Order of two Bloch levels at Γ in a rectangular lattice with plane group p2mg

A particle in the infinite continuum has H = −∇² + V, with

V = 0.5 C₁ + 0.6 C₂ + 0.4 C₃
C₁ = cos y
C₂ = sin x sin y
C₃ = cos 2x

The coordinates are the phases bᵢ·r of the cell's reciprocal basis, so ∇² = ∂x² + 2∂y², with energies in units of ħ²b₁²/2m. Reciprocal vectors G = (h, j) have integer entries, and |G|² = h² + 2j².

At Bloch vector k = (0, 0), sector A is even under (x, y) → (−x + π, y), and odd under (−x, −y). Sector B is even under (−x, −y), and odd under (x + π, −y). Bound their lowest levels, E_A and E_B, and Δ = E_B − E_A.

Bounds are rounded outwards (lower ones down, upper ones up). Percentages and bounds on Δ come from the printed numbers.

Term by term V ≥ −(0.5×1 + 0.6×1 + 0.4×1) = −1.5, and subdividing the cell proves V ≥ v = −1.19.

Sector A has symmetrized waves of kinetic energy 1, 2, 3, …, of which seven are needed.

function | kinetic energy t | mean square
f₁ = sin x | 1 | 1/2
f₂ = sin y | 2 | 1/2
f₃ = sin x cos y | 3 | 1/4
f₄ = cos 2x sin y | 6 | 1/4
f₅ = sin 2y | 8 | 1/2
f₆ = sin 3x | 9 | 1/2
f₇ = sin x cos 2y | 9 | 1/4

C₁f₁ = f₃
C₂f₁ = (1/2) f₂ − (1/2) f₄
C₃f₁ = −(1/2) f₁ + (1/2) f₆
Vf₁ = −0.2 f₁ + 0.3 f₂ + 0.5 f₃ − 0.3 f₄ + 0.2 f₆
C₁f₂ = (1/2) f₅
C₂f₂ = (1/2) f₁ − (1/2) f₇
C₃f₂ = f₄
Vf₂ = 0.3 f₁ + 0.4 f₄ + 0.25 f₅ − 0.3 f₇

So f₁ has energy θ = 1 − 0.2 = 0.8, and squared couplings (after normalization) w₂ = 0.3² = 0.09, w₃ = 0.5²/2 = 0.125, w₄ = 0.3²/2 = 0.045 and w₆ = 0.2² = 0.04. Orthogonal to f₁ and f₂, H ≥ t + v ≥ 3 − 1.19 = 1.81. So E = 0.607 is a lower bound if the Schur complement of H − E on f₁ and f₂ is nonnegative. Each other function lowers that by at most the product of its couplings over t + v − E, which leaves 1/2 × [[a, b], [b, c]], with
a = 0.193 − 0.125/1.203 − 0.045/4.203 − 0.04/7.203 ≥ 0.0728
c = 1.393 − 0.08/4.203 − 0.0625/6.203 − 0.045/7.203 ≥ 1.3576
|b| = |0.3 + 0.06/4.203| ≤ 0.3143
As a > 0 and ac ≥ b², E_A ≥ 0.607. From above, f₁ + u f₂ has energy (0.8 + 0.6 u + 2 u²)/(1 + u²), and u = −0.24 gives E_A ≤ 0.730.

Sector B starts at t = 1, 3, 6, …, of which seven are needed.

function | t | mean square
g₁ = cos x | 1 | 1/2
g₂ = cos x cos y | 3 | 1/4
g₃ = sin 2x sin y | 6 | 1/4
g₄ = cos 3x | 9 | 1/2
g₅ = cos x cos 2y | 9 | 1/4
g₆ = cos 3x cos y | 11 | 1/4
g₇ = sin 2x sin 2y | 12 | 1/4

C₁g₁ = g₂
C₂g₁ = (1/2) g₃
C₃g₁ = (1/2) g₁ + (1/2) g₄
Vg₁ = 0.2 g₁ + 0.5 g₂ + 0.3 g₃ + 0.2 g₄
C₁g₂ = (1/2) g₁ + (1/2) g₅
C₂g₂ = (1/4) g₇
C₃g₂ = (1/2) g₂ + (1/2) g₆
Vg₂ = 0.25 g₁ + 0.2 g₂ + 0.25 g₅ + 0.2 g₆ + 0.15 g₇

Here θ = 1 + 0.2 = 1.2, and w₂ = 0.5²/2 = 0.125, w₃ = 0.3²/2 = 0.045 and w₄ = 0.2² = 0.04. Keeping g₁ and g₂, with E = 1.121 below 6 − 1.19:
a = 0.079 − 0.045/3.689 − 0.04/6.689 ≥ 0.0608
c = 1.0395 − 0.03125/6.689 − 0.02/8.689 − 0.01125/9.689 ≥ 1.0313
b = 0.25
As a > 0 and ac ≥ b², E_B ≥ 1.121. From above, g₁ + u g₂ has energy (1.2 + 0.5 u + 1.6 u²)/(1 + 0.5 u²), and u = −0.24 gives E_B ≤ 1.140.

So far 0.391 ≤ Δ ≤ 0.533, which already puts A lower. Now let P project on a sector's n functions of least kinetic energy, listed above or not. Ritz's upper bound ignores the rest. Schur's lower bound keeps the couplings to them, but lowers V to −1.19 among them. Aronszajn's lowers W = V + 1.19 ≥ 0 to WP(PWP)⁻¹PW, and also bounds the second level, which Temple's inequality needs.

sector | n | Ritz (upper) | Schur | Aronszajn | Temple | (upper − best lower)/splitting | time
A | 1 | 0.80 | 0.44 | 0.50 | −0.42 | 64% | 3 ms
A | 3 | 0.674 | 0.649 | 0.650 | 0.586 | 5.1% | 2 ms
A | 7 | 0.65399 | 0.65362 | 0.65364 | 0.65139 | 0.074% | 3 ms
A | 16 | 0.65366467 | 0.65366460 | 0.65366460 | 0.65366366 | 1.5×10⁻⁵% | 3 ms
B | 1 | 1.20 | 1.02 | 1.04 | 0.94 | 34% | 3 ms
B | 3 | 1.1304 | 1.1235 | 1.1236 | 1.1084 | 1.4% | 9 ms
B | 7 | 1.124496 | 1.124479 | 1.124479 | 1.124372 | 0.0036% | 6 ms
B | 17 | 1.12448069 | 1.12448068 | 1.12448068 | 1.12448066 | 2.1×10⁻⁶% | 7 ms

Hence 0.47081601 ≤ Δ ≤ 0.47081609, and A is lower. Among all the levels at this k (uncertified), E_A is band 2 and E_B is band 3.

First-order perturbation theory gives Δ = 0.4. Second order gives 0.8 − 0.09/1 − 0.125/2 − 0.045/5 − 0.04/8 ≈ 0.63350 for A, which is provably too low, by about 4.3% of |Δ|. For B it gives 1.2 − 0.125/2 − 0.045/5 − 0.04/8 ≈ 1.12350, which is provably too low, by about 0.21% of |Δ|.

Against E_B ≈ 1.124480688 (from a more precise calculation), at n = 7 the Ritz value, 1.124495937, is 0.000015249 too high and the Schur bound, 1.124479759, is 0.000000929 too low. The omitted part of the state has mean kinetic energy 18 and mean potential −0.2 (uncertified), where the bound assumes −1.19. Giving every omitted function the least of their kinetic energies, 17, makes the Schur bound 1.124478076, which multiplies its error by 2.8. Using the floor −1.5 instead makes the Schur bound 1.124479440, which multiplies its error by 1.3.